Four protons and five neutrons in the 0g9/2 shell with an attraction in J = 9 pairs alone: bounds on the lowest I = 5/2, T = 1/2 level

Four protons and five neutrons occupy one j = 9/2 orbit, a finite basis of 20 states. In MeV,
H = −n₉,
where n_J counts the pairs of angular momentum J = 0, …, 9 (isospin 1 for even J, 0 for odd). The lowest level thus has as many J = 9 pairs as its quantum numbers permit. Bound E, the lowest of the 80 levels with total spin I = 5/2 and isospin T = 1/2.

Bounds are rounded outwards (lower ones down, upper ones up), and the certificate's collected terms down. Gaps and percentages come from the printed numbers.

⟨H⟩ depends only on the mean n_J ≥ 0, so minimizing it under any conditions that every state obeys bounds E from below. There are 9·8/2 = 36 pairs, so E ≥ 36·(−1) = −36. Written as a sum over pairs, T² fixes Y = n₀ + n₂ + n₄ + n₆ + n₈ at T(T + 1)/2 + 3·9·7/8 = 24. Likewise I² fixes X = 2 n₁ + 6 n₂ + 12 n₃ + 20 n₄ + 30 n₅ + 42 n₆ + 56 n₇ + 72 n₈ + 90 n₉ at I(I + 1) + 9·7·j(j + 1) = 35/4 + 6237/4 = 1568. These sum rules give −12.00, at n₄ = 260/11, n₆ = 4/11 and n₉ = 12.

The square of the rank-k multipole operator (k = 2, …, 9) can't be negative. Recoupled into pairs, it is G_k = 9 + 2 Σ R_k(J) n_J ≥ 0, with R_k(J) = −10(−1)^J{9/2 9/2 J; 9/2 9/2 k} (a 6j symbol). The isovector one (k ≥ 1) is G′_k = 27 + 2 (Σ_(J even) − 3 Σ_(J odd)) R_k(J) n_J ≥ 0. The SO(5) quasi-spin Casimir gives n₀ = [(9 − v)(17 − v)/4 + t(t + 1) − 3/4]/10 at seniority v and reduced isospin t. State counting allows (v, t) = (3, 3/2), (3, 1/2), (5, 5/2), (5, 3/2) and (5, 1/2), with n₀ = 12/5, 21/10, 2, 3/2 and 6/5, and three more, down to 0, so n₀ ≤ 12/5.

Of these 18 inequalities the minimum violates six. Each step imposes the violated one that raises the bound most. Only the closest runners-up are named, and bounds come from the unrounded minima.
1. G′₁ = 27 − (198 n₀ − 570 n₁ + 174 n₂ − 450 n₃ + 118 n₄ − 234 n₅ + 30 n₆ + 78 n₇ − 90 n₈ + 486 n₉)/99 is −60.2 there. Imposing G′₁ ≥ 0 gives E ≥ −7.77, at n₀ ≈ 12.05, n₁ ≈ 4.23, n₈ ≈ 11.95 and n₉ ≈ 7.77. In its place, G₄ (which was −7.0) would give no gain, G₇ (which was −3.4) would give no gain and G₈ (which was −12) would give no gain.
2. G′₂ = 27 + (66 n₀ − 174 n₁ + 43 n₂ − 69 n₃ + n₄ + 57 n₅ − 32 n₆ + 96 n₇ − 12 n₈ − 108 n₉)/33 is −0.98 there. Imposing G′₂ ≥ 0 gives E ≥ −7.73, at n₀ ≈ 12.05, n₁ ≈ 3.94, n₃ ≈ 0.333, n₈ ≈ 11.95 and n₉ ≈ 7.73. In its place, G₃ (which was −29) would give no gain, G₅ (which was −23) would give no gain and G₇ (which was −14) would give no gain.
3. G₃ = 9 − (6006 n₀ + 4550 n₁ + 2093 n₂ − 555 n₃ − 2429 n₄ − 2709 n₅ − 1120 n₆ + 1568 n₇ + 2940 n₈ − 1764 n₉)/3003 is −28.2 there. Imposing G₃ ≥ 0 gives E ≥ −7.33, at n₁ ≈ 0.7502, n₂ ≈ 9.673, n₃ ≈ 3.928, n₄ ≈ 4.406, n₈ ≈ 9.920 and n₉ ≈ 7.321. In its place, G₉ (which was −8.5) would give −7.43.
4. G₄ = 9 + (2574 n₀ + 1534 n₁ + 39 n₂ − 1041 n₃ − 1051 n₄ − 51 n₅ + 984 n₆ + 664 n₇ − 1116 n₈ + 324 n₉)/1287 is −3.35 there. Imposing G₄ ≥ 0 gives E ≥ −7.31, at n₀ ≈ 2.67, n₁ ≈ 0.604, n₂ ≈ 5.09, n₃ ≈ 4.09, n₄ ≈ 6.52, n₈ ≈ 9.71 and n₉ ≈ 7.30.
5. G₉ = 9 − (92378 n₀ − 75582 n₁ + 50388 n₂ − 27132 n₃ + 11628 n₄ − 3876 n₅ + 969 n₆ − 171 n₇ + 19 n₈ − n₉)/46189 is −0.15 there. Imposing G₉ ≥ 0 gives E ≥ −7.30, at n₀ ≈ 2.52, n₁ ≈ 0.703, n₂ ≈ 5.31, n₃ ≈ 3.92, n₄ ≈ 6.46, n₅ ≈ 0.0865, n₈ ≈ 9.71 and n₉ ≈ 7.30. In its place, n₀ ≤ 12/5 would give −7.31.
6. Imposing n₀ ≤ 12/5 gains nothing, but moves the minimum to n₀ = 12/5, n₁ ≈ 0.6759, n₂ ≈ 5.553, n₃ ≈ 3.957, n₄ ≈ 6.244, n₅ ≈ 0.07168, n₆ ≈ 0.1178, n₈ ≈ 9.684 and n₉ ≈ 7.295.
Now all 18 hold. For a certificate, subtract the conditions with rounded multipliers, collect terms, and give all 36 pairs the lowest coefficient:
H ≥ H − 0.08025 G′₁ − 0.05481 G′₂ − 0.02192 G₃ − 0.02036 G₄ − 0.0484 G₉ − 0.3896 (Y − 24) + 0.002288 (X − 1568)
≥ 1.3000 − 0.2388 n₀ − 0.2388 n₁ − 0.2388 n₂ − 0.2388 n₃ − 0.2388 n₄ − 0.2388 n₅ − 0.2388 n₆ + 0.0326 n₇ − 0.2388 n₈ − 0.2388 n₉
≥ 1.3000 − 36·0.2388 ≥ −7.30.
Leaving out one group at a time, the linear program falls to −11.06 without the G′_k, to −7.43 without the odd-rank G_k and to −7.33 without the even-rank G_k, and can spare seniority.

Trial states in this sector bound E from above. One of greatest G₂, with n_J ≈ 1.44, 1.30, 4.87, 1.77, 5.66, 1.59, 3.88, 1.67, 8.15, 5.67, gives E ≤ −5.67. The best I = 5/2, T = 1/2 vector in 2,886 determinants (0.4 s), with n_J ≈ 1.37, 1.23, 4.81, 1.78, 5.90, 1.68, 3.84, 1.61, 8.09, 5.70, gives E ≤ −5.69. The best vector's excess of 1.61 MeV over −7.30 comes from the certificate's terms (multiplier times value in the unrounded state), led by 0.05481·8.25 for G′₂ (28%), 0.2714·1.61 for n₇ (27%), 0.08025·4.87 for G′₁ (24%), 0.0484·2.66 for G₉ (8%) and 0.02036·5.20 for G₄ (7%).

For O of the form a†a†a† (T1) or a†a†a (T2), the three-body terms of O†O + OO† ≥ 0 cancel, which leaves 49 matrix conditions on the n_J, of size ≤ 10. Step 6 violates 31, above all T2 at rank 3/2 and isospin 1/2. That one implies 20 n₀ + 18 n₁ − 4 n₂ − 5 n₃ + 5 n₄ + 30 n₅ + 81 n₆ + 18 n₇ − 59 n₈ + 32 n₉ ≥ 0, where step 6 has −277, and this cut alone gives −7.22. With all 49, a minimum (uncertified) has n_J ≈ 2.05, 1.36, 4.53, 1.83, 5.89, 1.43, 3.01, 1.44, 8.52, 5.94.
conditions | E ≥ | gap | time
sum rules | −12.00 | 410% | <1 ms
linear program | −7.30 | 105% | 2 ms
+ T1 | −6.56 | 56% | 20 ms
+ T2 | −5.95 | 17% | 50 ms
Gaps to the upper bound are shares of the 1.54 MeV of binding below −4.15, the mean energy of all T = 1/2 states. So −5.95 ≤ E ≤ −5.69 MeV, with the lower bound from the T2 row, whose own certificate isn't printed.

Nearby spins have these numbers of levels, two lower bounds and upper bound.
I | levels | linear program | + T1, T2 | E ≤
1/2 | 30 | −7.28 | −5.93 | −5.51
3/2 | 55 | −7.29 | −5.94 | −5.41
5/2 | 80 | −7.30 | −5.95 | −5.69
7/2 | 101 | −7.32 | −5.96 | −5.70
9/2 | 116 | −7.34 | −5.98 | −5.71
11/2 | 126 | −7.36 | −6.00 | −5.71
13/2 | 132 | −7.39 | −6.02 | −5.75
15/2 | 130 | −7.41 | −6.04 | −5.74
A further trial vector, of unrestricted spin, puts the lowest T = 1/2 level at or below −6.75. Run on all 25 possible spins, listed or not, the linear program excludes none. Adding T1 and T2 leaves I = 47/2 or 49/2, the least bound among the rest being −6.74 at I = 45/2.